Conditions for an energy difference from 2-RDM bounds: three C–H σ bonds of the methanethiolate ion with its C–H5 bond stretched to 1.70 Å

The methanethiolate ion (CH₃S⁻, SMILES C[S-]), with its C–H5 bond stretched from 1.10 to 1.70 Å. Bond lengths in Å: C–H3, C–H4 1.10. We keep 6 electrons in 6 localized RHF/def2-SVP orbitals, and freeze the other 20. Filled in the mean field: 1 = σ(C–H3), 2 = σ(C–H4), 3 = σ(C–H5). Empty: 4 = σ*(C–H5), 5 = σ*(C–H3), 6 = σ*(C–H4).

H = Σ h_pq E_pq + ½ Σ (pq|rs)(E_pq E_rs − δ_qr E_ps), where E_pq = a_p†a_q + b_p†b_q, and a and b annihilate up and down electrons. Our bounds are for this finite model, defined by these rounded integrals, with h_pq = h_qp, (pq|rs) = (qp|rs) = (rs|pq) and all others zero. Repulsion integrals under 15 were replaced by their mean field. All energies are in millihartree.
h11 = −2632, h22 = −2632, h33 = −2044, h44 = −1912, h55 = −1776, h66 = −1776, h12 = −155, h13 = −71, h14 = −47, h15 = −303, h16 = −62, h23 = −71, h24 = −47, h25 = −62, h26 = −303, h34 = −366, h35 = −52, h36 = −52, h45 = 12, h46 = 12, h56 = −11
(11|11) = 699, (11|22) = 401, (11|33) = 329, (11|44) = 400, (11|55) = 631, (11|66) = 413, (22|22) = 699, (22|33) = 329, (22|44) = 400, (22|55) = 413, (22|66) = 631, (33|33) = 501, (33|44) = 473, (33|55) = 329, (33|66) = 329, (44|44) = 514, (44|55) = 406, (44|66) = 406, (55|55) = 623, (55|66) = 424, (66|66) = 623
(12|12) = 15, (14|14) = 24, (15|15) = 152, (16|16) = 20, (24|24) = 24, (25|25) = 20, (26|26) = 152, (34|34) = 142, (45|45) = 22, (46|46) = 22, (56|56) = 22
(11|12) = 18, (11|25) = 31, (11|26) = 92, (11|34) = 108, (11|35) = 26, (11|46) = −23, (22|12) = 18, (22|15) = 92, (22|16) = 31, (22|34) = 108, (22|36) = 26, (22|45) = −23, (33|13) = 20, (33|14) = 24, (33|15) = 60, (33|23) = 20, (33|24) = 24, (33|26) = 60, (33|34) = −33, (44|13) = 15, (44|14) = 16, (44|15) = 94, (44|23) = 15, (44|24) = 16, (44|26) = 94, (44|34) = 33, (55|25) = 22, (55|26) = 100, (55|34) = 112, (55|35) = 21, (55|46) = −18, (66|15) = 100, (66|16) = 22, (66|34) = 112, (66|36) = 21, (66|45) = −18
(13|14) = 17, (14|45) = 20, (15|26) = 41, (15|34) = 40, (16|56) = 18, (23|24) = 17, (24|46) = 20, (25|56) = 18, (26|34) = 40

Let Δ be the energy of the lowest triplet with 6 electrons less that of the lowest singlet with 6, which is a spin gap within these orbitals. The difference of two lower bounds only estimates Δ. A rigorous window takes each lower bound against the other state's upper bound, so its width is the sum of the two gaps. Which conditions narrow it? The variational 2-RDM (two-electron reduced density matrix) lower bound, or bootstrap, is a semidefinite program. Its unknowns are the one- and two-body moments (expectation values), and it minimizes ⟨H⟩ under conditions that the true state meets. The moments that it finds, the minimizer, need not be those of any state. They can be taken real, and averaged over spin rotations. For an open shell, averaging over rotations makes the program smaller but the bound weaker. We start with the sum rules ⟨N⟩ = 6, ⟨E_pq N⟩ = 6⟨E_pq⟩ and ⟨S²⟩ = 0 for the singlet, or ⟨N⟩ = 6, ⟨E_pq N⟩ = 6⟨E_pq⟩ and ⟨S²⟩ = 2 for the triplet, and with ⟨O†O⟩ ≥ 0 for every O that removes two electrons (the P condition), adds two (Q) or moves one (G). At each step we try further conditions, going on to larger ones, up to a limit, if none gains much. We shortlist them by their results, and from that list keep for both states the cheapest that narrows the window at least half as much as the best. Where a cost differs between the states we give the larger.

For orbital 1, say, α1 = a1†a1, β1 = b1†b1, α1′ = 1 − α1, n1 = E11, m1 = 2 − n1, q1 = n1 − 1, S1 is its spin, and s1 projects on single occupation. Numbers are computed in floating point unless they are called proved. Proved bounds are rounded outwards. Unproved energies and gains can be off by 1 in their last digit, as we round them so that they add up. Working uses the printed numbers, an expectation value given without working uses the unrounded moments, and a 0 may be a small number rounded.

The upper bounds come from trial states. Their main configurations are given as the number of electrons in each orbital, with their weights rounded down.
With 6 electrons, the lowest singlet eigenvector is at −8573.363, with 222000 94.6%, 220200 3.1%, 022020 0.72%, 202002 0.72%, 221100 0.13%, 121110 0.13%.
With 6 electrons, the lowest triplet eigenvector is at −8357.066, with 221100 95.7%, 021120 0.74%, 201102 0.74%, 212100 0.57%, 122100 0.57%, 221010 0.48%.
They put Δ at 216.297.

Step 1. P, Q and G leave gaps of 2.479 and 14.696. So the difference of the two lower bounds has an error of −12.217, and the window on Δ has width 17.175.

We look at the singlet. We show a few of the moments, rounded, in units of 10⁻⁴. We mostly pick ones that differ a lot from the trial state's, or that a test below depends on.
moment | meaning | trial state | minimizer
m1m3 | holes in σ(C–H3) times holes in σ(C–H5) | 29 | 119
m2m3 | holes in σ(C–H4) times holes in σ(C–H5) | 29 | 119
m2n6 | holes in σ(C–H4) times electrons in σ*(C–H4) | 333 | 374
m3n5 | holes in σ(C–H5) times electrons in σ*(C–H3) | 30 | 114
E21² | a pair from σ(C–H3) to σ(C–H4) | 31 | 87
E51E43 | electrons from σ(C–H3) to σ*(C–H3) and from σ(C–H5) to σ*(C–H5) | −746 | −847
E62E43 | electrons from σ(C–H4) to σ*(C–H4) and from σ(C–H5) to σ*(C–H5) | −746 | −847
Against the trial state, the minimizer changes the terms of H that move no electrons by +3.73. Among the others, it saves most on moving two electrons from σ(C–H3) and σ(C–H5) to σ*(C–H5) and σ*(C–H3) (−0.81), then two electrons from σ(C–H4) and σ(C–H5) to σ*(C–H5) and σ*(C–H4) (−0.81), then a pair from σ(C–H3) to σ*(C–H5) (−0.79).
With K = n4 + n5 + n6 electrons excited, ⟨K(K − 1)⟩/⟨K⟩ would be 1 for double excitations alone. It is 1.05 in the trial state and 1.46 in the minimizer, whose excitations come in larger bunches.

To find the numbered tests, we scan thousands of simple inequalities at the minimizer, and pick a few that it breaks, favouring short ones with a large estimated gain.

Erdahl's T1 condition is ⟨O†O + OO†⟩ ≥ 0 for any sum O of products of three annihilators. The three-body terms cancel.
(1) This tests the amplitude for moving a pair from σ(C–H3) to σ(C–H4) with the T1 operators u = a2b2a6, v = a1b1a6 and w = a3b3a6, writing (u,v) for ⟨u†v + vu†⟩.
(u,u) = ⟨α2β2α6 + α2′β2′α6′⟩ = ⟨α6 + α2′β2′ − α2′α6 − β2′α6⟩ = 100 + 92 − 99 − 88 = 5
(v,v) = ⟨α1β1α6 + α1′β1′α6′⟩ = ⟨α6 + α1′β1′ − α1′α6 − β1′α6⟩ = 100 + 92 − 19 − 18 = 155
(w,w) = ⟨α3β3α6 + α3′β3′α6′⟩ = ⟨α6 + α3′β3′ − α3′α6 − β3′α6⟩ = 100 + 333 − 32 − 25 = 376
(u,v) = ⟨a2†b2†b1a1⟩ = 44
(u,w) = ⟨a3†b3†b2a2⟩ = 41
(v,w) = ⟨a3†b3†b1a1⟩ = 41
For O = 14u − 3v − w, (O,O) = 196(5) + 9(155) + 376 − 84(44) − 28(41) + 6(41) = −1847, which is impossible. The trial state gives 730.

We look at the triplet.
moment | meaning | trial state | minimizer
s3 | σ(C–H5) singly occupied | 9875 | 8698
s4 | σ*(C–H5) singly occupied | 9895 | 8738
m1n5 | holes in σ(C–H3) times electrons in σ*(C–H3) | 341 | 767
S3·S6 | spin correlation of σ(C–H5) and σ*(C–H4) | 11 | 120
E51² | a pair from σ(C–H3) to σ*(C–H3) | −1732 | −2461
Against the trial state, the minimizer changes the terms of H that move no electrons by +19.26. Among the others, it saves most on moving a pair from σ(C–H3) to σ*(C–H3) (−11.07), then a pair from σ(C–H4) to σ*(C–H4) (−11.07), then a pair from σ(C–H5) to σ*(C–H5) (−5.88).

(2) The spin of σ(C–H5) can couple to σ*(C–H4) only while that holds one electron, and S3·S6 is −¾ in a singlet and ¼ in a triplet. So S3·S6 ≤ ¼ s6.
⟨¼ s6 − S3·S6⟩ = ¼(176) − 120 = −76, which is impossible. The trial state gives 9.3.

(3) X = β3 + α5 − α1′ takes integer values, so X(X − 1) ≥ 0.
⟨½X(X − 1)⟩ = ⟨α1′ − α1′β3 − α1′α5 + β3α5⟩ = 261 − 183 − 191 + 85 = −28, which is impossible. The trial state gives 12.4. Mixing in 28/40.4 ≈ 69% of the trial state would repair it, so alone it can close at most that much of the gap.

T2 is like T1, but for products of a creator followed by two annihilators. T2′ extends T2 by letting each of its two squares add its own single annihilators, on any of the same orbitals, to O. Braces limit O to some orbitals. Three sets in braces give the orbitals for each of O's three factors. Doublet or quartet limits O to that spin. We can ask that a few orbitals have a positive reduced density matrix, with only the electron numbers and spins that the other orbitals can complete. Its higher moments are new unknowns, shared with any other condition on those orbitals.
A condition's cost is its number of Lagrange multipliers: one for an equation or inequality, and r(r + 1)/2 for each spin block with r rows, which makes 2034 for P, Q and G. Its gain is the rise in the bound when we add it and solve again.
To search for good orbitals for a type of condition, we estimate the gains of many choices for one state, solve with up to three of the most promising, and list the best for that state. Other candidates may just take the orbitals of a numbered test. In all we solve with 17 conditions, and list 10.
condition | cost | singlet's gain | triplet's gain | error | width
(3) alone | 1 | 0.000 | 0.434 | −11.783 | 16.741
(2) alone | 1 | 0.000 | 1.347 | −10.870 | 15.828
(1) with any coefficients | 6 | 0.182 | 0.000 | −12.399 | 16.993
density matrix of {3,6} | 15 | 0.000 | 1.357 | −10.860 | 15.818
T1 on {2,4,6} | 37 | 0.065 | 2.720 | −9.562 | 14.390
quartet T2 on {1,2,3} | 45 | 0.000 | 0.000 | −12.217 | 17.175
T1 on {3}{1,6}{2,5} | 46 | 0.000 | 4.609 | −7.608 | 12.566
T2′ on {3}†{6}{2,3} | 58 | 0.000 | 2.056 | −10.161 | 15.119
density matrix of {1,3,5} | 105 | 0.228 | 2.941 | −9.504 | 14.006
T2 on {1,2,5,6}†{2}{5,6} | 172 | 0.180 | 0.096 | −12.301 | 16.899
We keep T1 on {2,4,6}, and the gaps become 2.414 and 11.976.

Step 2. The triplet has the larger gap.
moment | meaning | trial state | minimizer
s3 | σ(C–H5) singly occupied | 9875 | 8872
s4 | σ*(C–H5) singly occupied | 9895 | 8956
m2n6 | holes in σ(C–H4) times electrons in σ*(C–H4) | 341 | 599
S3·S5 | spin correlation of σ(C–H5) and σ*(C–H3) | 11 | 119
E51² | a pair from σ(C–H3) to σ*(C–H3) | −1732 | −2456

The negative eigenvalues of the whole T1 matrix, over spin orbitals, add up to −1576 in those units, with most weight on products of the orbitals 135 (14%), 145 (13%), 236 (11%) and 125 (9%). Those of T2 add up to −4460, led by 3†15 (5%), 4†15 (5%), 5†35 (4%) and 1†13 (4%).

(4) The spin of σ(C–H5) can couple to σ*(C–H3) only while that holds one electron. So S3·S5 ≤ ¼ s5.
⟨¼ s5 − S3·S5⟩ = ¼(172) − 119 = −76, which is impossible. The trial state gives 9.3.

(5) This tests the spins and occupations of σ(C–H4), σ(C–H5) and σ*(C–H4) with the T1 operators u = a2b3a6, v = a2a3b6 and w = b2a3a6.
(u,u) = ⟨α2β3α6 + α2′β3′α6′⟩ = ⟨α2′ − α2′β3 − α2′α6 + β3α6⟩ = 235 − 173 − 148 + 71 = −15, which is already impossible
(v,v) = ⟨α2α3β6 + α2′α3′β6′⟩ = ⟨α2′ − α2′α3 − α2′β6 + α3β6⟩ = 235 − 117 − 152 + 71 = 37
(w,w) = ⟨β2α3α6 + β2′α3′α6′⟩ = ⟨β2′ − β2′α3 − β2′α6 + α3α6⟩ = 235 − 173 − 152 + 134 = 44
(u,v) = ⟨−a3†b6†b3a6⟩ = 63
(u,w) = ⟨−a2†b3†b2a3⟩ = 56
(v,w) = ⟨−a2†b6†b2a6⟩ = 4
For O = 2u − v − w, (O,O) = 4(−15) + 37 + 44 − 4(63) − 4(56) + 2(4) = −447, which is impossible. The trial state gives 44.

We solve with 9 conditions, and list 6.
condition | cost | singlet's gain | triplet's gain | error | width
(4) for every choice of orbitals | 30 | 0.000 | 3.281 | −6.281 | 11.109
T1 on {2,3,6} | 37 | 0.038 | 1.940 | −7.660 | 12.412
T1 on {1,4,5} | 37 | 0.138 | 2.622 | −7.078 | 11.630
quartet T2 on {1,2,3} | 45 | 0.000 | 0.000 | −9.562 | 14.390
T2′ on {3}†{5}{1,3} | 58 | 0.004 | 2.060 | −7.506 | 12.326
(5) for every choice of orbitals | 60 | 0.013 | 3.840 | −5.735 | 10.537
We keep (4) for every choice of orbitals, and the gaps become 2.414 and 8.695.

Step 3. The triplet has the larger gap.
moment | meaning | trial state | minimizer
q3 | excess electrons in σ(C–H5) | 119 | 824
s3 | σ(C–H5) singly occupied | 9875 | 9121
m2n6 | holes in σ(C–H4) times electrons in σ*(C–H4) | 341 | 521
S2·S3 | spin correlation of σ(C–H4) and σ(C–H5) | 4 | 61
E51² | a pair from σ(C–H3) to σ*(C–H3) | −1732 | −2067

(6) This tests the spins and occupations of σ(C–H4), σ(C–H5) and σ*(C–H4) with the T1 operators u = a2b3a6, v = b2a3a6 and w = a2a6b6.
(u,u) = ⟨α2β3α6 + α2′β3′α6′⟩ = ⟨α2′ − α2′β3 − α2′α6 + β3α6⟩ = 225 − 174 − 130 + 76 = −3, which is already impossible
(v,v) = ⟨β2α3α6 + β2′α3′α6′⟩ = ⟨β2′ − β2′α3 − β2′α6 + α3α6⟩ = 225 − 174 − 130 + 106 = 27
(w,w) = ⟨α2α6β6 + α2′α6′β6′⟩ = ⟨α2′ − α2′α6 − α2′β6 + α6β6⟩ = 225 − 130 − 130 + 101 = 66
(u,v) = ⟨−a2†b3†b2a3⟩ = 41
(u,w) = ⟨b6†b3α2′ − b6†b3α6⟩ = 14 − 4 = 10
(v,w) = ⟨a2†b6†b2a3⟩ = −13
For O = 4u − 3v − w, (O,O) = 16(−3) + 9(27) + 66 − 24(41) − 8(10) + 6(−13) = −881, which is impossible. The trial state gives 408.

We solve with 21 conditions, and list 9.
condition | cost | singlet's gain | triplet's gain | error | width
(6) with any coefficients | 6 | 0.020 | 0.467 | −5.834 | 10.622
T1 on {1,4,5} | 37 | 0.138 | 1.363 | −5.056 | 9.608
quartet T2 on {1,2,3} | 45 | 0.000 | 0.000 | −6.281 | 11.109
T2′ on {3}†{5}{1,3} | 58 | 0.004 | 0.395 | −5.890 | 10.710
T2′ on {5,6} | 81 | 0.000 | 0.024 | −6.257 | 11.085
density matrix of {2,3,6} | 105 | 0.170 | 1.283 | −5.168 | 9.656
T1 on {1,3,4,5} | 220 | 0.492 | 2.509 | −4.264 | 8.108
quartet T2 on {1,2,3,4} | 300 | 0.293 | 0.000 | −6.574 | 10.816
density matrices of {1,4,5}, {2,4,6} and {4,5,6} | 315 | 0.375 | 4.552 | −2.104 | 6.182
We keep T1 on {1,3,4,5}, and the gaps become 1.922 and 6.186.

Step 4. The triplet has the larger gap.
moment | meaning | trial state | minimizer
q3 | excess electrons in σ(C–H5) | 119 | 643
s3 | σ(C–H5) singly occupied | 9875 | 9315
m2n6 | holes in σ(C–H4) times electrons in σ*(C–H4) | 341 | 507
S2·S3 | spin correlation of σ(C–H4) and σ(C–H5) | 4 | 60
E62² | a pair from σ(C–H4) to σ*(C–H4) | −1732 | −1943

(7) This tests the spins and occupations of σ(C–H4), σ(C–H5) and σ*(C–H4) with the T1 operators u = a2b3a6 and v = b2a3a6.
(u,u) = ⟨α2β3α6 + α2′β3′α6′⟩ = ⟨α2′ − α2′β3 − α2′α6 + β3α6⟩ = 223 − 170 − 126 + 73 = 0
(v,v) = ⟨β2α3α6 + β2′α3′α6′⟩ = ⟨β2′ − β2′α3 − β2′α6 + α3α6⟩ = 223 − 170 − 127 + 101 = 27
(u,v) = ⟨−a2†b3†b2a3⟩ = 40
For O = 2u − v, (O,O) = 4(0) + 27 − 4(40) = −133, which is impossible. The trial state gives 66.

We solve with 17 conditions, and list 7.
condition | cost | singlet's gain | triplet's gain | error | width
T1 on {2}{3}{6} | 4 | 0.000 | 0.688 | −3.576 | 7.420
T1 on {2,3,6} | 37 | 0.031 | 1.110 | −3.185 | 6.967
quartet T2 on {1,2,3} | 45 | 0.000 | 0.000 | −4.264 | 8.108
T2′ on {2,3} | 81 | 0.000 | 0.051 | −4.213 | 8.057
(7) for every choice of orbitals | 120 | 0.000 | 0.375 | −3.889 | 7.733
T1 on {2,6}{5,6}{1,2,3,6} | 238 | 0.251 | 2.046 | −2.469 | 5.811
T2′ on {1,2,6}†{1,2}{2,6} | 423 | 0.265 | 0.000 | −4.529 | 7.843
We keep T1 on {2,6}{5,6}{1,2,3,6}, and the gaps become 1.671 and 4.140.

Step 5. The triplet has the larger gap.
moment | meaning | trial state | minimizer
q3 | excess electrons in σ(C–H5) | 119 | 286
s3 | σ(C–H5) singly occupied | 9875 | 9696
s4 | σ*(C–H5) singly occupied | 9895 | 9751
E51² | a pair from σ(C–H3) to σ*(C–H3) | −1732 | −1822
E62² | a pair from σ(C–H4) to σ*(C–H4) | −1732 | −1834

We solve with 27 conditions, and list 9.
condition | cost | singlet's gain | triplet's gain | error | width
T2′ on {1,2} | 81 | 0.000 | 0.000 | −2.469 | 5.811
T2 on {5,6}†{2}{2,4,5,6} | 126 | 0.071 | 0.204 | −2.336 | 5.536
T1 on {2,3,4,6} | 220 | 0.319 | 0.621 | −2.167 | 4.871
quartet T2 on {1,4,5,6} | 300 | 0.111 | 0.013 | −2.567 | 5.687
T1 on {3,4}{2,3,6}{1,3,4,6} | 423 | 0.196 | 0.523 | −2.142 | 5.092
T2′ on {2,4,6} | 606 | 0.082 | 0.156 | −2.395 | 5.573
T1 on {2,3,4,5,6} | 875 | 0.566 | 1.402 | −1.633 | 3.843
T2 on {5,6}†{1,2,4}{1,2,5,6} | 991 | 0.138 | 0.452 | −2.155 | 5.221
T1 on {2,6}{1,2,3,4}{2,3,4,5,6} | 1171 | 0.440 | 1.848 | −1.061 | 3.523
We keep T1 on {2,3,4,5,6}, and the gaps become 1.105 and 2.738.

Step 6. The triplet has the larger gap.
moment | meaning | trial state | minimizer
q3 | excess electrons in σ(C–H5) | 119 | 247
s3 | σ(C–H5) singly occupied | 9875 | 9739
s4 | σ*(C–H5) singly occupied | 9895 | 9778
E51 | an electron from σ(C–H3) to σ*(C–H3) | −359 | −355
E51² | a pair from σ(C–H3) to σ*(C–H3) | −1732 | −1801

We solve with 21 conditions, and list 9.
condition | cost | singlet's gain | triplet's gain | error | width
T2′ on {1,2} | 81 | 0.000 | 0.000 | −1.633 | 3.843
T1 on {1,2,4,6} | 220 | 0.068 | 0.122 | −1.579 | 3.653
quartet T2 on {1,2,3,4} | 300 | 0.026 | 0.000 | −1.659 | 3.817
T1 on {1,2}{1,2,3}{4,5,6} | 345 | 0.065 | 0.250 | −1.448 | 3.528
T2′ on {1,2,5} | 606 | 0.056 | 0.000 | −1.689 | 3.787
density matrices of {1,2,4,6} and {2,4,5,6} | 1720 | 0.217 | 0.994 | −0.856 | 2.632
all of T1 | 2695 | 0.560 | 1.471 | −0.722 | 1.812
quartet T2 on {1,2,3,5,6}†{1,3,4,5,6}{2,3,4,5,6} | 2850 | 0.345 | 0.051 | −1.927 | 3.447
T2′ on {1,2,3,5} | 2928 | 0.170 | 0.203 | −1.600 | 3.470
We keep the density matrices of {1,2,4,6} and {2,4,5,6}, and the gaps become 0.888 and 1.744.

For comparison, P, Q and G would leave 0.545 and 1.267 with all of T1 at a cost of 2695, or 0.060 and 0.740 with all of T2′ at a cost of 30201.

For the member of the multiplet with Sz = S, which S₊ annihilates, instead of the average over rotations, P, Q and G alone would cost 5772 and leave an energy gap of 0.951 for the triplet.

For the conditions that we kept, the Lagrange multipliers write H as a constant plus terms with nonnegative expectation values (a sum-of-squares certificate, too long to print). Rounding them and the trial states, checking in exact arithmetic and rounding the result outwards proves −8574.252 ≤ E(singlet) ≤ −8573.362 and −8358.811 ≤ E(triplet) ≤ −8357.066.
So 214.551 ≤ Δ ≤ 217.186.